How small can Lr¹³⁺ be?

The lawrencium ion Lr¹³⁺ has 90 electrons and a fixed nucleus, with H = Σᵢ(−½∇ᵢ² − 103/rᵢ) + W (continuum, nonrelativistic, atomic units), where W sums 1/rᵢⱼ over 4005 pairs. What do bounds on energies prove about ⟨Σrᵢ⟩, ⟨Σrᵢ²⟩ and ⟨Σ1/rᵢ²⟩ in an exact ground state, of energy E?

Bounds are rounded outwards (lower ones down, upper ones up), as are the two percentages that pin ⟨Σ1/rᵢ²⟩. The gap and percentages come from the printed numbers.

The Hartree–Fock determinant [Xe] 4f¹⁴ 5d¹⁰ 5f¹¹ 6s ⁵I° gives E ≤ −33509. So for an observable A and any number t, a lower bound L on H + tA gives, in the ground state, t⟨A⟩ ≥ L − E ≥ L + 33509. Smearing the 90 electrons to Gaussians of width s lowers their repulsion, and their difference from a screening charge (charges q shaped like exp(−r²/a²)) has a positive Coulomb energy. Dropping that square gives Onsager's inequality W ≥ Σᵢu(rᵢ) − D, with u(r) = maxₛ[Σq erf(r/√(a² + s²))/r − 1/(√(2π)s)] and D = ΣΣqq′/√(π(a² + a′²)). That leaves independent electrons, whose lowest levels we add up. At t = 0, (q, a) = (3.2, 0.019), (13.3, 0.067), (34.6, 0.2), (38.5, 0.57) gives D ≤ 12205.76 (the unrounded sum of self-energies near 215, 1053, 2388, 1037 and cross terms near 690, 622, 244, 2462, 1007, 2488). At a few radii, with one term for each Gaussian and the smeared electron's self-energy last, adding the terms as rounded:

r | best s | u(r) | screened charge 103 − ru
0.01 | 0.011 | 154 + 219 + 195 + 76 − 36 = 608 | 96.9
0.03 | 0.016 | 97 + 205 + 193 + 76 − 25 = 546 | 86.6
0.1 | 0.034 | 32.0 + 125.0 + 177.9 + 75.3 − 11.7 = 398.5 | 63.2
0.3 | 0.081 | 10.7 + 44.3 + 109.7 + 69.1 − 4.9 = 228.9 | 34.3
1 | 0.30 | 3.20 + 13.30 + 34.60 + 37.42 − 1.33 = 87.19 | 15.8
3 | 1.2 | 1.07 + 4.43 + 11.53 + 12.82 − 0.33 = 29.52 | 14.4

Lower bounds on the filled levels of −½∇² − 103/r + u are 1s² −4711.33, 2s² −848.72, 2p⁶ −826.70, 3s² −230.27, 3p⁶ −218.74, 3d¹⁰ −196.55, 4s² −68.50, 4p⁶ −62.84, 4d¹⁰ −52.03, 4f¹⁴ −36.89, 5s² −22.07, 5p⁶ −19.66, 5d¹⁰ −15.26, 5f¹² −9.76, so E ≥ −21801.40 − 12205.76 ≥ −34008. That gap, 499 or 1.5% of the upper bound's size, gets divided by t, so t can't be small, while a large t distorts the atom.

The virial theorem puts the kinetic energy at T ≤ 34008. Hardy's inequality gives ⟨Σ1/rᵢ²⟩ ≤ 8T ≤ 272064. Filling oscillator shells, 2 × 1.5 + 6 × 2.5 + 12 × 3.5 + 20 × 4.5 + 30 × 5.5 + 20 × 6.5 = 445, gives ⟨Σrᵢ²⟩ ≥ 445²/2T ≥ 2.9. Filling hydrogenic ones gives ⟨Σ1/rᵢ⟩ ≤ 2√((2/2 + 8/8 + 18/18 + 32/32 + 30/50)T) ≤ 792, so ⟨Σrᵢ⟩ ≥ 90²/792 ≥ 10.2. Adding tA to the one-electron potential, and refitting the screening, gives, around the best t:

A | t | L | ⟨A⟩
Σ1/rᵢ² | −0.015 | −34921 | ≤ 94134
Σ1/rᵢ² | −0.03 | −35975 | ≤ 82200
Σ1/rᵢ² | −0.07 | −39943 | ≤ 91915
Σ1/rᵢ² | 0.03 | −32482 | ≥ 34233
Σ1/rᵢ² | 0.07 | −30872 | ≥ 37671
Σ1/rᵢ² | 0.15 | −28489 | ≥ 33466
Σrᵢ | 100 | −31150 | ≥ 23.5
Σrᵢ | 200 | −28670 | ≥ 24.1
Σrᵢ | 500 | −22214 | ≥ 22.5
Σrᵢ² | 100 | −32662 | ≥ 8.4
Σrᵢ² | 200 | −31662 | ≥ 9.2
Σrᵢ² | 500 | −29356 | ≥ 8.3

With the term 200r², (q, a) = (2.3, 0.016), (9.1, 0.051), (25.2, 0.14), (53.3, 0.34) gives D ≤ 14685.44 and, per electron, the lower bounds 1s² −4659.98, 2s² −801.51, 2p⁶ −778.82, 3s² −186.60, 3p⁶ −174.85, 3d¹⁰ −152.21, 4s² −22.15, 4p⁶ −16.59, 4d¹⁰ −6.15, 4f¹⁴ 7.84, 5s² 47.29, 5p⁶ 50.03, 5d¹⁰ 54.78, 5f¹² 59.81, so H + tA ≥ −16975.60 − 14685.44 ≥ −31662. Hence ⟨Σrᵢ²⟩ ≥ (−31662 + 33509)/200 ≥ 9.2.

With the term 200r, (q, a) = (2.2, 0.016), (9, 0.05), (27.6, 0.14), (51.1, 0.34) gives D ≤ 15009.64 and, per electron, the lower bounds 1s² −4648.81, 2s² −781.80, 2p⁶ −760.57, 3s² −156.28, 3p⁶ −145.45, 3d¹⁰ −124.83, 4s² 19.35, 4p⁶ 24.54, 4d¹⁰ 34.15, 4f¹⁴ 46.70, 5s² 93.00, 5p⁶ 95.57, 5d¹⁰ 100.01, 5f¹² 104.83, so H + tA ≥ −13659.48 − 15009.64 ≥ −28670. Hence ⟨Σrᵢ⟩ ≥ (−28670 + 33509)/200 ≥ 24.1.

The term −0.03/r² lowers the effective l of s states to √(¼ − 0.06) − ½ = −0.064. Then (q, a) = (3.1, 0.017), (13.5, 0.065), (34.9, 0.2), (37.9, 0.57) gives D ≤ 12327.70 and, per electron, the lower bounds 1s² −5443.63, 2s² −925.38, 2p⁶ −845.83, 3s² −247.97, 3p⁶ −222.90, 3d¹⁰ −198.06, 4s² −73.57, 4p⁶ −64.06, 4d¹⁰ −52.51, 4f¹⁴ −37.09, 5s² −23.71, 5p⁶ −20.18, 5d¹⁰ −15.57, 6s² −10.05, 5f¹⁰ −9.99, so H + tA ≥ −23647.00 − 12327.70 ≥ −35975. Hence ⟨Σ1/rᵢ²⟩ ≤ (−35975 + 33509)/(−0.03) ≤ 82200.

For comparison, per electron in the determinant's (not canonical) orbitals:

subshell | ⟨1/r²⟩ | ⟨r⟩ | ⟨r²⟩
1s | 21026 | 0.0147 | 0.000287
2s | 2407 | 0.0611 | 0.00437
2p | 805 | 0.0515 | 0.00320
3s | 576 | 0.151 | 0.0258
3p | 193 | 0.143 | 0.0234
3d | 114 | 0.123 | 0.0175
4s | 165 | 0.315 | 0.111
4p | 55.2 | 0.312 | 0.110
4d | 31.5 | 0.305 | 0.106
4f | 20.1 | 0.285 | 0.0937
5s | 46.0 | 0.629 | 0.440
5p | 15.1 | 0.648 | 0.470
5d | 7.98 | 0.694 | 0.542
5f | 4.04 | 0.812 | 0.756
6s | 11.8 | 1.25 | 1.71
sum over all 90 | 56722 | 34.7 | 22.8

So ⟨Σ1/rᵢ²⟩, of which 1s supplies 74%, is pinned between 66% and 145% of the determinant's value. The bound on ⟨Σrᵢ⟩ reaches 69% (from T alone, 29%), and that on ⟨Σrᵢ²⟩, of which 5f supplies 36%, reaches 40% (from T alone, 13%). Neither gets an upper bound, since for t < 0 the energy is unbounded below.